Anticommutation bounds for the Kitaev model on a ring of 8 with one edge capped

With Pauli matrices X, Y, Z on 9 sites, H is the sum of
XᵢXⱼ on i–j = 1–8, 2–9
YᵢYⱼ on i–j = 1–9, 2–3, 4–5, 6–7
2ZᵢZⱼ on i–j = 1–2, 3–4, 5–6, 7–8
Bound its lowest eigenvalue E₀.

Bounds are rounded outwards (lower ones down, upper ones up). Percentages come from the printed bounds.

The 10 terms alone give E₀ ≥ −6×1 − 4×2 = −14. If strings P anticommute in pairs, (Σ cP)² = Σ c². Split H into such groups, and add up their minima:
  X₁X₈ + 2Z₇Z₈ ≥ −√5
  X₂X₉ + Y₁Y₉ + 2Z₁Z₂ ≥ −√6
  Y₂Y₃ ≥ −1
  Y₄Y₅ + 2Z₃Z₄ ≥ −√5
  Y₆Y₇ + 2Z₅Z₆ ≥ −√5
So E₀ ≥ −3×√5 − √6 − 1 ≥ −10.158.

Halving some terms between two groups does better:
  X₁X₈ + 2Z₇Z₈ ≥ −√5
  0.5X₂X₉ + Y₁Y₉ + Z₁Z₂ ≥ −1.5
  0.5X₂X₉ + Y₂Y₃ + Z₁Z₂ ≥ −1.5
  Y₄Y₅ + 2Z₃Z₄ ≥ −√5
  Y₆Y₇ + 2Z₅Z₆ ≥ −√5
So E₀ ≥ −3×√5 − 2×1.5 ≥ −9.709.

From above, take a stabilizer state with Z₁Z₂ = Z₃Z₄ = Z₅Z₆ = Z₇Z₈ = −1. The other 6 terms average 0, as each anticommutes with one of these (X₁X₈ with Z₁Z₂, X₂X₉ with Z₁Z₂, Y₁Y₉ with Z₁Z₂, Y₂Y₃ with Z₁Z₂, Y₄Y₅ with Z₃Z₄, Y₆Y₇ with Z₅Z₆). So E₀ ≤ −4×2 = −8.

Diagonalization certifies −9.00361 ≤ E₀ ≤ −9.00360. Relative to that upper bound, the groups are 7.8% off and the stabilizer state 11%. A moment bound minimizes ⟨H⟩ requiring only ⟨O†O⟩ ≥ 0, for O in the span of 1 and:
  the 27 single Paulis (10 moments after symmetry): no gain over −14
  the 10 terms, knowing only which anticommute (Lovász): E₀ ≥ −9.554, 6.1% off
  the terms, with their true products (42 moments): E₀ ≥ −9.554, 6.1% off
  + all strings on a site or bond (60 moments): E₀ ≥ −9.554, 6.1% off
  + products of touching terms (94 moments): E₀ ≥ −9.064, 0.67% off
  + products of any two terms (196 moments, 0.1 s): E₀ ≥ −9.00416, 0.0062% off

Uncertified means of each type of term:
term | Lovász | last relaxation | a ground state
XX | −0.473 | −0.357 | −0.356
YY | −0.466 | −0.322 | −0.321
ZZ | −0.843 | −0.875 | −0.876